TM gap above band 8 of a rectangular photonic crystal of round rods, with plane group pg

Light in the plane of an infinite crystal obeys −∇²E = (2πν)² εE, for the field perpendicular to the plane, where ν is 1 over the vacuum wavelength. The cell is spanned by perpendicular vectors of lengths 1 and 0.8. With centres in fractional coordinates, ε = 9 in discs of radius 0.08 centred at (0.1, 0.7) and (0.9, 0.2); ε = 9 in discs of radius 0.17 centred at (0.45, 0) and (0.55, 1/2); and ε = 1 elsewhere. Bound max ν₈(k) and min ν₉(k) over the Brillouin zone.

Bounds, including that on |k|, are rounded outwards (lower ones down, upper ones up). So are the percentages that bound gap/midgap, which come from the printed bounds on ν.

Wave vectors are listed in the reciprocal basis, so exp(2πi G·r) is periodic for integers G = (h, j), and |G|² = h² + 1.5625j². The discs fill f = 2×π×0.08²/0.8 ≈ 0.05027 and 2×π×0.17²/0.8 ≈ 0.2270 of the cell. So ε has mean 3.218 and Fourier coefficients 8 × Σ f F S, where F = 2J₁(x)/x at x = 2π|G| × radius, and S is the mean of exp(−2πi G·r) over the centres. These are the first few, with each entry calculated from unrounded values:

G | G² | x | F | S | coefficient
(1, 0) | 1 | 0.50, 1.07 | 0.969, 0.864 | 0.809, −0.951 | −1.177
(0, 1) | 1.5625 | 0.63, 1.34 | 0.951, 0.793 | 0, 0 | 0
(1, 1) | 2.5625 | 0.80, 1.71 | 0.921, 0.676 | 0.559 + 0.182i, −0.309i | 0.207 − 0.312i
(2, 0) | 4 | 1.01, 2.14 | 0.879, 0.528 | 0.309, 0.809 | 0.885
(2, 1) | 5.5625 | 1.19, 2.52 | 0.834, 0.391 | 0.905 + 0.294i, 0.588i | 0.303 + 0.516i
(0, 2) | 6.25 | 1.26, 2.67 | 0.815, 0.337 | −0.809 − 0.588i, 1 | 0.348 − 0.193i
(1, 2) | 7.25 | 1.35, 2.88 | 0.788, 0.267 | −0.655 − 0.476i, −0.951 | −0.668 − 0.151i

Write [g] for a function's matrix in the kept plane waves. Ritz's method, with [ε], gives upper bounds. By Cauchy–Schwarz, multiplication by a positive g is at least the operator that is [1/g]⁻¹ on those waves and 0 on the rest. Apply that to g = c − ε, with a constant c > 9. The omitted waves then decouple and see ε = c. So replacing [ε] by c − [1/g]⁻¹ gives lower bounds, so long as each omitted wave has |k + G|² ≥ cν².

Symmetry and time reversal leave 1/4 of the zone, a quadrilateral with corners Γ = (0, 0), X = (1/2, 0), Y = (0, 1/2) and S = (1/2, 1/2). There |k| ≤ 0.8004, so c = (least omitted |G| − 0.8004)²/1.17², rounded down, serves up to ν = 1.17. Where a coarse search puts the edges:

waves | next G² | c | ν₈ at X | ν₉ at (1/2, 3/8) | time
15 | 6.25 | 2.11 | ≤ 1.142, no lower bound | ≤ 1.232, no lower bound | 4 ms
47 | 18.0625 | 8.69 | ≤ 0.926, no lower bound | ≤ 1.096, no lower bound | 9 ms
133 | 55.0625 | 32 | [0.9071, 0.9140] | [1.055, 1.069] | 88 ms
353 | 140.5625 | 89.2 | [0.9117, 0.9130] | [1.0634, 1.0658] | 1.1 s

With 353 waves, the symmetry points and corners have:

k | vacuum ν² | ν₈ | ν₉
Γ | 0, 1 (×2), 25/16 (×2), 41/16 (×4) | [0.905, 0.907] | [1.095, 1.098]
X | 1/4 (×2), 29/16 (×4), 9/4 (×2), 61/16 (×4) | [0.911, 0.913] | [1.075, 1.077]
Y | 0.39 (×2), 1.39 (×4), 3.52 (×2), 4.39 (×4) | [0.829, 0.831] | [1.087, 1.091]
S | 0.64 (×4), 2.64 (×4), 3.77 (×4) | [0.828, 0.831] | [1.070, 1.073]

The quadratic form is convex in k. So on a triangle, the top Ritz value in the centre's eight lowest states is greatest at a corner, and bounds ν₈ from above. Five triangles give ν₈ ≤ 0.9386, as the worst cell keeps the better bound that the same test gave on a larger cell, from which it was cut:

corners | its ν there | bound kept from a larger cell
Γ, (0, 1/4), (1/4, 1/4) | 0.9251, 0.9010, 0.9035 | –
Γ, X, (1/4, 1/4) | 0.9188, 0.9273, 0.9150 | –
(0, 1/4), Y, (1/4, 1/4) | 0.8997, 0.8463, 0.9006 | –
(1/4, 1/4), Y, S | 0.9065, 0.8459, 0.8495 | –
(1/4, 1/4), X, S | 0.8968, 0.9517, 0.8664 | 0.9386 on Γ, X, S

For ν₉, take the lower-bound form, replace it by its tangent in k at the centre, and add a large penalty, of rank eight, on its own eight lowest states there. The least eigenvalue is then at most ν₉², and concave in k, so it's least at a corner. Five triangles give ν₉ ≥ 1.0332:

corners | its ν there
Γ, Y, (1/4, 1/4) | 1.0566, 1.0492, 1.0666
Γ, X, (1/4, 1/4) | 1.0783, 1.0409, 1.0566
(1/4, 1/4), Y, S | 1.0589, 1.0637, 1.0332
(1/4, 1/4), X, (1/2, 1/4) | 1.0609, 1.0563, 1.0582
(1/4, 1/4), (1/2, 1/4), S | 1.0598, 1.0582, 1.0504

Now bisect the worst cell repeatedly, each half keeping its parent's bound if that is better.

triangles | max ν₈ ≤ | min ν₉ ≥ | gap/midgap ≥ | time
2 + 2 | 0.9739 | 0.9946 | 2.1% | 0.5 s
5 + 5 | 0.9386 | 1.0332 | 9.5% | 1.7 s
20 + 20 | 0.9149 | 1.0609 | 14.7% | 7.3 s
80 + 80 | 0.9130 | 1.0633 | 15.2% | 28 s

So 0.9130 < ν < 1.0633 has no TM mode. Conversely ν₈ ≥ 0.9117 at X and ν₉ ≤ 1.0658 at (1/2, 3/8), which encloses both edges and limits the ratio to 15.6%. Before rounding, the cutoff's uncertainty in those two levels makes up 96% of the enclosures' combined width. Those two Ritz states hold 95% and 70% of their electric energy where ε = 9.

With 147 waves and other sizes:

radius | max ν₈ | min ν₉
0.065, 0.155 | [0.951, 0.964] | [1.122, 1.138]
0.075, 0.165 | [0.918, 0.930] | [1.076, 1.095]
0.085, 0.175 | [0.890, 0.900] | [1.020, 1.044]
0.095, 0.185 | [0.864, 0.874] | [0.963, 0.983]

Raising ε anywhere lowers every frequency, so 0.93 < ν < 1.02 stays free of TM modes even if each radius errs independently by up to 0.005.